Pairing of 30 active spin-½ atoms in shells of a 2:1 oblate trap: quasi-spin bounds

Above three frozen levels, the model keeps four levels at ε = 0, 1, 2, 3 (in model units), with room for 6, 9, 12, 16 time-reversed pairs. Of the 30 spin-½ atoms, two in level 1 stay unpaired (seniority 2), and their fixed energy 0 is left out. With p_j pairs in level j, and S₊ = Σ S_j₊ creating a pair in any state,
H = 2 p₂ + 4 p₃ + 6 p₄ − G S₊S₋, G = 0.08.
Bound the lowest energy E in this sector.

Bounds are rounded outwards (lower ones down, upper ones up), and the terms that go into them to the safe side. Gaps come from the printed numbers, unless stated otherwise.

Blocking leaves Ω = 4, 9, 12, 16 places for 14 pairs. The levels are quasi-spins 2, 9/2, 6, 8, with S_j₊S_j₋ = p_j(Ω_j − p_j + 1). The Fermi sea p = (4, 9, 1, 0) gives E ≤ 22 − 0.08·(4·1 + 9·1 + 1·12) = 20. The total quasi-spin is ≤ 41/2, so its Casimir gives S₊S₋ ≤ 14·28 = 392 and E ≥ 22 − 0.08·392 = −9.36. The state φ that attains 392 fills each level to 14/41, and has energy (14/41)·162 − 31.36 ≤ 23.96.

Schur complement. The state φ draws 14 of 41 places without replacement, so its energy variance is (14·27/40)·[804/41 − (162/41)²] ≤ 37.778. Orthogonal to φ the quasi-spin is ≤ 39/2, so S₊S₋ ≤ 13·27 and H ≥ 22 − 0.08·351 = −6.08. With φ's energy rounded down, the lower root of (23.957 − E)(−6.08 − E) = 37.778 gives E ≥ −7.29.

Pair vibrations (RPA). Close the lowest two levels, with 13 pairs and energy 18. Let b = S_j₋/√Ω_j above and S_j₊/√Ω_j below. Then b†b is at most the number of excitations and [b, b†] ≤ 1, so Bogoliubov's sum of squares for true bosons, if stable, still bounds H from below. Give the bosons the coupling 0.036, and bound the other 0.044 of G by the Casimir. The modes solve
4/z + 9/(z − 2) + 12/(4 − z) + 16/(6 − z) = 1/0.036.
At z = 3.022 the left side is at most 1.324 + 8.807 + 12.270 + 5.373 < 1/0.036, so this chemical potential is stable, and the roots below that are ≤ 0.15 and 2.781. Their shifts from the closed levels give the zero-point energy, and the extra pair counts at the chemical potential, so E ≥ 18 + 3.022 − (0.15 − 0) − (2.781 − 2) − 0.044·392 ≥ 2.84.

Two-level pieces. Write H as a sum of three pieces, each with one step of the spectrum and a share of G, so that E is at least the sum of their minima. With q pairs above level k, a piece is tridiagonal in q, for two quasi-spins that Perron–Frobenius makes maximal.
k | piece | quasi-spins | q | lowest ≥
1 | 2 q − 0.0008 S₊S₋ | 2, 37/2 | 10 to 14 | 19.772
2 | 2 q − 0.0456 S₊S₋ | 13/2, 14 | 1 to 14 | −3.544
3 | 2 q − 0.0336 S₊S₋ | 25/2, 8 | 0 to 14 | −7.531
Piece 1 has diagonal (19.7728, 21.7576, 23.7456, 25.7368, 27.7312) and off-diagonal −0.0008·(√1188, √1872, √1950, √1344). Shifted by −19.772, its pivots are 0.000800, 1.04, 3.97, 5.96, 8.0 > 0.
Summing all three, E ≥ 8.69.

Barta. No off-diagonal element of H is positive, so E is at least the least local energy Hψ/ψ of any ψ > 0. With the amplitude Π x_j^p_j on each placement of the 14 pairs, Hψ/ψ = Σ 2ε_j p_j − G[14 + (Σ p_j/x_j)(Σ (Ω_j − p_j) x_j)]. For x = 1, 0.704, 0.325, 0.224, the five lowest of the 421 fillings p and the highest are
(0, 0, 0, 14): 84 − 0.08·(14 + 62.5·14.684) ≥ 9.46
(0, 0, 12, 2): 60 − 0.08·(14 + 45.852·13.472) ≥ 9.46
(4, 0, 10, 0): 40 − 0.08·(14 + 34.77·10.57) ≥ 9.47
(4, 9, 1, 0): 22 − 0.08·(14 + 19.862·7.159) ≥ 9.50
(0, 0, 1, 13): 82 − 0.08·(14 + 61.113·14.583) ≥ 9.58
(0, 8, 0, 6): 52 − 0.08·(14 + 38.15·10.844) ≥ 17.78
So E ≥ 9.46.

The projected BCS state (S₁₊ + 0.53 S₂₊ + 0.25 S₃₊ + 0.14 S₄₊)¹⁴|blocked⟩/14! has a squared norm of about 0.00941, the t¹⁴ coefficient of (1 + t)⁴ (1 + 0.2809 t)⁹ (1 + 0.0625 t)¹² (1 + 0.0196 t)¹⁶. It has ⟨p⟩ ≈ 3.46, 5.72, 3.21, 1.61 and, from unrounded values, Σ 2ε_j⟨p_j⟩ ≤ 33.9377 and ⟨S₊S₋⟩ ≥ 267.1985, so E ≤ 33.9377 − 0.08·267.1985 ≤ 12.562. Barta's least and greatest local energies Hψ/ψ for a converged ψ > 0 (421 components, 20 ms) give 12.542 ≤ E ≤ 12.543, with ⟨p⟩ ≈ 3.47, 5.76, 3.17, 1.60. That upper bound is a gain of 7.457 on the sea, of which this projected state misses 0.25%.

The column G = 0.08 gives the gap from each lower bound above to 12.543, as a share of that gain. The other two use their own gains, and retuned, unrounded bounds.
method | G = 0.02 | G = 0.08 | G = 0.32 | time
Casimir | 5201% | 294% | 35% | <1 ms
Schur | 5421% | 266% | 22% | <1 ms
bosons | 9.4% | 130% | 21% | 80 ms
two-level pieces | 301% | 52% | 1.9% | 60 ms
Barta | 456% | 41% | 1.4% | 50 ms